An infinite two-leg ladder of O, with a cell of 2.6 bohr and model ions

The chain runs along x with period a = 2.6 bohr, and each cell holds O at ±(0, 1.3, 0), given as (x/a, y, z) with y and z in bohr. The atoms are clamped model ions, with Z = 6, r_c = 0.55 for O. They repel as point charges, and attract an electron by −Z[erf(2r/r_c + 2) + erf(2r/r_c − 2)]/2r. Electrons, N = 12 per cell, move in all of three-dimensional space with kinetic energy p²/2 and repulsion 1/r (atomic units). Bound the ground-state energy per cell, e, in the limit of long periodic supercells. Then do the same for a second geometry (linear chain), with N = 6. That chain runs along x with period a = 2.5 bohr, and each cell holds O at (0, 0, 0), given as (x/a, y, z) with y and z in bohr.

Bounds are rounded outwards (lower ones down, upper ones up). Gaps, percentages and bounds on energy differences come from the printed numbers.

From below. Replace the repulsion by erf(r/s)/r with s = 0.97, which is smaller and has a positive Fourier transform. Its energy then lies above its tangent at any reference charge (Onsager). Neutralize each ion by Gaussian clouds ∝ exp(−r²/w²), with the charges 3.3 (w = 1.1) + 2.7 (w = 1.8). The electrons become independent, and a cloud of charge q adds q erf(r/√(w² + s²))/r to its ion's potential, which makes it short-ranged:

r | 0.3 | 0.6 | 1 | 2 | 3
O | 2.0 | −2.2 | −2.4 | −0.31 | −0.038

The constants per cell are −N/(s√π) = −6.980 for the electrons' self-energy, −18.383 for the clouds', and 4.916 from the leftover repulsions Σqq′ erfc(d/√(w² + w′² + s²))/d between sites at distance d. They come from these pairs, at unrounded d:

pair | d | number per cell | energy
O–O | 2.600 | 3 | 4.383
O–O | 3.677 | 2 | 0.494
O–O | 5.200 | 2 | 0.030
O–O | 5.814 | 2 | 0.009
others | – | – | 0.0001

Neumann walls can only lower the levels, so cut space at a centred tube of cross-section 11 × 8. Outside it the potential exceeds −0.011, and electrons that find no lower level are placed at that floor. Each screened ion's potential is negative from the walls on, so adding its mirror images lowers the potential inside and makes it periodic. Those bands are certified with 2723 cosine and plane waves, where a Schur complement for the others costs 0.0043, and on 28 k-points, where concavity in k costs 0.011. With both allowances they sum to at least −8.209, and the occupied ones, with all but the farthest waves' part of that complement, are:

band | parity | near k = 0 | sampled range | electrons | energy
1 | even in y, even in z | −1.783 | −1.783 to −1.152 | 2 | −3.098
2 | odd in y, even in z | −1.369 | −1.369 to −0.701 | 2 | −2.259
3 | even in y, even in z | −0.666 | −0.969 to −0.467 | 2 | −1.293
4 | even in y, odd in z | −0.611 | −0.611 to −0.022 | 2 | −0.769
5 | odd in y, even in z | −0.097 | −0.596 to 0.084 | 1.43 | −0.309
6 | even in y, even in z | 0.005 | −0.311 to 0.075 | 1.14 | −0.220
7 | odd in y, odd in z | −0.290 | −0.290 to 0.306 | 1.29 | −0.248
The floor takes the other 0.14 of the 12 electrons, with energy −0.002. The energies total −8.198. Concavity, the farthest waves and rounding take off another 0.011.

From above. Take Bloch orbitals that vanish on the walls (2422 waves, periodic parts frozen around each of 10 k-points). Confining the electric field to the tube can only raise its energy (Thomson), which bounds the electrostatics by an Ewald sum over mirror images, whose cores only repel. The freezing damps exchange at separation r by no more than a factor 1 − (r/14)², and what lies beyond is negative and dropped.

trial state | kinetic | ions and Hartree ≤ | exchange ≤ | e ≤ | time
unpolarized | 13.512 | −31.119 | −5.361 | −22.96 | 5 s

The lower bound depends on the clouds as follows, each with its own s. The sums list the three constants in the order above, and gaps are relative to the trial state's exchange energy.

clouds | s | constants + bands | e ≥ | gap to −22.96, over 5.361 | time
points (w = 0) | 1.7 | −3.983 − 23.895 + 1.313 − 7.528 | −34.10 | 208% | 2 s
6 (w = 1.4) | 0.98 | −6.908 − 18.388 + 4.367 − 7.746 | −28.68 | 107% | 2 s
3.3 (w = 1.1) + 2.7 (w = 1.8) | 0.97 | −6.980 − 18.383 + 4.916 − 8.209 | −28.66 | 106% | 3 s

At fixed clouds, s trades two losses, measured here in the best trial state: the dropped repulsion erfc(r/s)/r, mirror images included, and the energy of the density's fluctuations about its mean.

s | dropped repulsion | fluctuations | constants + bands | e ≥
0.44 | 0.467 | 10.4 | −15.387 − 20.116 + 3.755 − 3.523 | −35.28
0.68 | 1.17 | 5.41 | −9.956 − 19.432 + 4.164 − 5.004 | −30.23
0.97 | 2.49 | 2.97 | −6.980 − 18.383 + 4.916 − 8.209 | −28.66
1.2 | 3.89 | 2.02 | −5.642 − 17.463 + 5.720 − 11.921 | −29.31
1.5 | 6.09 | 1.33 | −4.514 − 16.239 + 7.039 − 17.605 | −31.32

The walls can also be moved in. The spreads are the electrons' uncertified rms y and z.

tube | potential outside ≥ | e ≥ (Neumann) | spread | e ≤ (Dirichlet) | spread
8 × 5 | −0.30 | −29.51 | some at the floor | −22.28 | 1.56, 0.853
9 × 6 | −0.11 | −28.83 | some at the floor | −22.73 | 1.62, 0.893
11 × 8 | −0.011 | −28.66 | some at the floor | −22.96 | 1.66, 0.950

So −28.66 ≤ e ≤ −22.96, a gap of 0.475 per electron. Per cell it is 106% of the trial exchange energy and 25% of the upper bound's size. Narrowing the tube to 8 × 5 costs 0.85 below and 0.68 above, and there the proved floor outside, which is not sharp, limits the Fermi level. At s = 0.97 the two losses make up 43.7% and 52.1% of the gap, and the band sum's allowances 0.3%, which leaves 3.9% for the rest.

The second chain. With s = 1 and the clouds 3.3 (w = 1.1) + 2.7 (w = 1.8), the pair terms include 1.741 from 1 O–O at 2.500 and 0.023 from 1 O–O at 5.000. In a tube of 8 × 8, the floor outside is −0.0061 and the bands fill to that floor:

band | parity | near k = 0 | sampled range | electrons | energy
1 | even in y, even in z | −1.503 | −1.503 to −0.761 | 2 | −2.490
2 | even in y, even in z | −0.004 | −0.687 to 0.163 | 0.76 | −0.297
3 | odd in y, even in z | −0.420 | −0.420 to 0.264 | 1.52 | −0.413
4 | even in y, odd in z | −0.420 | −0.420 to 0.264 | 1.52 | −0.413
The floor takes the other 0.2 of the 6 electrons, with energy −0.001. The energies total −3.614. Concavity, the farthest waves and rounding take off another 0.006.

trial state | kinetic | ions and Hartree ≤ | exchange ≤ | e ≤ | time
unpolarized | 6.220 | −15.341 | −2.570 | −11.69 | 3 s

clouds | s | constants + bands | e ≥ | gap to −11.69, over 2.570 | time
points (w = 0) | 1.7 | −1.991 − 11.948 + 0.541 − 3.251 | −16.65 | 193% | 2 s
6 (w = 1.4) | 1 | −3.385 − 9.157 + 1.608 − 3.456 | −14.39 | 105% | 2 s
3.3 (w = 1.1) + 2.7 (w = 1.8) | 1 | −3.385 − 9.133 + 1.764 − 3.620 | −14.38 | 105% | 2 s

s | dropped repulsion | fluctuations | constants + bands | e ≥
0.45 | 0.214 | 5.14 | −7.523 − 10.046 + 1.360 − 1.511 | −17.72
0.7 | 0.536 | 2.65 | −4.836 − 9.683 + 1.505 − 2.185 | −15.20
1 | 1.12 | 1.45 | −3.385 − 9.133 + 1.764 − 3.620 | −14.38
1.2 | 1.61 | 1.05 | −2.821 − 8.731 + 1.989 − 4.964 | −14.53
1.5 | 2.47 | 0.687 | −2.257 − 8.119 + 2.394 − 7.233 | −15.22

tube | potential outside ≥ | e ≥ (Neumann) | spread | e ≤ (Dirichlet) | spread
5 × 5 | −0.17 | −14.78 | some at the floor | −11.19 | 0.846, 0.846
6 × 6 | −0.058 | −14.49 | some at the floor | −11.53 | 0.908, 0.908
8 × 8 | −0.0061 | −14.38 | some at the floor | −11.69 | 0.969, 0.969

So −14.38 ≤ e ≤ −11.69, a gap of 0.448 per electron. Per atom (2 in the first cell and 1 in the second), the second energy minus the first lies between −2.90 and 2.64, though the upper bounds alone differ by −0.21.